Four spinless fermions on a ring with a sideways force

Four spinless fermions (ħ = m = 1) move in the continuum on a ring of circumference 8, with −4 ≤ x ≤ 4, in the potential v(x) = −2 cos(πx/4). They have the Gaussian repulsion w(r) = 2 exp(−r²) along the chord r = (8/π)|sin(πΔx/8)|. E is the lowest level without flux. What does a flux Φ of half a quantum do?

Bounds, including those on w and one-particle levels, are rounded outwards (lower ones down, upper ones up). Tabulated gaps come from the printed numbers.

The lowest one-particle levels are:
Φ | orbital | free wavenumber | energy to first order in v | certified at least
0 | 1 | 0 | 0 + 0 | −1.465
0 | 2, 3 | ±(1/4)π | 0.308 + 0 ± 0 | −0.438, 0.490
0 | 4, 5 | ±(1/2)π | 1.234 + 0 ± 0 | 1.336, 1.836
0 | 6, 7 | ±(3/4)π | 2.776 + 0 ± 0 | 2.954, 2.990
½ | 1, 2 | ±(1/8)π | 0.077 + 0 ± 1.000 | −1.465, −0.438
½ | 3, 4 | ±(3/8)π | 0.694 + 0 ± 0 | 0.496, 1.272
½ | 5, 6 | ±(5/8)π | 1.928 + 0 ± 0 | 2.123, 2.316
Dropping w gives E ≥ −1.465 − 0.438 + 0.490 + 1.336 = −0.077, and w ≥ w(8/π) ≥ 0.003 for each of six pairs raises that to −0.059.

A preliminary trial state gives E ≤ 1.66. Bazley's inequality w ≥ P[P(w + c)⁻¹P]⁻¹P − c holds for any projection P and shift c > 0. If P keeps the orbital products with energy under the cutoff 1.66 + 6c, all others stay at or above 1.66, and a finite matrix gives the bound. Projected singly, the pairs in the orbitals (1,2,3,4), even or odd under exchange, would trade means for harmonic means:
pair | number | ⟨w⟩ | 1/⟨1/(w + 0.05)⟩ − 0.05
(1,2) odd | 1 | 0.790 − 0.364 ≈ 0.426 | 0.135
(1,3) odd | 1 | 0.546 − 0.165 ≈ 0.381 | 0.112
(1,4) odd | 1 | 0.418 − 0.091 ≈ 0.327 | 0.071
(2,3) odd | 1 | 0.620 − 0.308 ≈ 0.312 | 0.044
(2,4) odd | 1 | 0.482 − 0.166 ≈ 0.316 | 0.056
(3,4) odd | 1 | 0.540 − 0.290 ≈ 0.250 | 0.031
First order is about −0.077 + 0.426 + 0.381 + 0.327 + 0.312 + 0.316 + 0.250 ≈ 1.935. The cutoff 1.96 keeps five states and gives 0.826. The best trial state's main configurations in the first eight orbitals have these uncertified weights.
orbitals | energy | in that matrix's lowest state | in the best trial state
(1,2,3,4) | −1.465 − 0.438 + 0.490 + 1.336 = −0.077 | 0.9697 | 0.8435
(1,2,4,5) | −1.465 − 0.438 + 1.336 + 1.836 = 1.269 | 0.0202 | 0.1010
(1,2,3,6) | −1.465 − 0.438 + 0.490 + 2.954 = 1.541 | 0.0101 | 0.0456
(1,2,4,7) | −1.465 − 0.438 + 1.336 + 2.990 = 2.423 | left out | 0.0037
(1,3,5,7) | −1.465 + 0.490 + 1.836 + 2.990 = 3.851 | left out | 0.0009
(1,4,5,6) | −1.465 + 1.336 + 1.836 + 2.954 = 4.661 | left out | 0.0008
(2,3,4,5) | −0.438 + 0.490 + 1.336 + 1.836 = 3.224 | left out | 0.0006
all others | – | under 0.0005 | 0.0039

Rayleigh–Ritz gives upper bounds, and gaps are relative to w's effect, 1.73.
c | cutoff | states | lower | upper | gap | time
0.05 | 1.96 | 5 | 0.82 | 1.70 | 51% | 40 ms
0.3 | 3.46 | 13 | 1.34 | 1.69 | 20% | 40 ms
0.7 | 5.86 | 34 | 1.569 | 1.666 | 5.6% | 50 ms
1.5 | 10.66 | 134 | 1.6437 | 1.6528 | 0.53% | 80 ms
3 | 19.66 | 518 | 1.65075 | 1.65090 | 0.0087% | 0.22 s
5 | 31.66 | 1483 | 1.6508642 | 1.6508658 | 9.2×10⁻⁵% | 1.4 s
At the fixed cutoff 19.66, c = 0.15 gives 1.64988, c = 1.5 gives 1.65065, c = 3 gives 1.65075 and c = 3.3 gives only the omitted states' 19.66 − 6 × 3.3 = −0.14. Altogether 1.6508642 ≤ E ≤ 1.6508658. Even without w, the enclosures of the orbital energies would leave a gap of 1.1×10⁻⁶.

The same method encloses the other state.
state | bound without w | main orbitals and weight | lower | upper | minus E
lowest level at Φ = ½ | −0.135 | (1,2,3,4), 82% | 1.4932779 | 1.4932794 | [−0.1575879, −0.1575848]
The flux lowers the ground state by between 0.1575848 and 0.1575879.

Other repulsions give:
w | ground state at Φ = 0 | at Φ = ½ | shift
0.2 exp(−r²) | [0.12222, 0.12224] | [0.05602, 0.05604] | [−0.06622, −0.06618]
0.5 exp(−r²) | [0.40784, 0.40789] | [0.32765, 0.32771] | [−0.08024, −0.08013]
exp(−r²) | [0.85477, 0.85487] | [0.74920, 0.74929] | [−0.10567, −0.10548]
3 exp(−r²) | [2.33829, 2.33838] | [2.13671, 2.13679] | [−0.20167, −0.20150]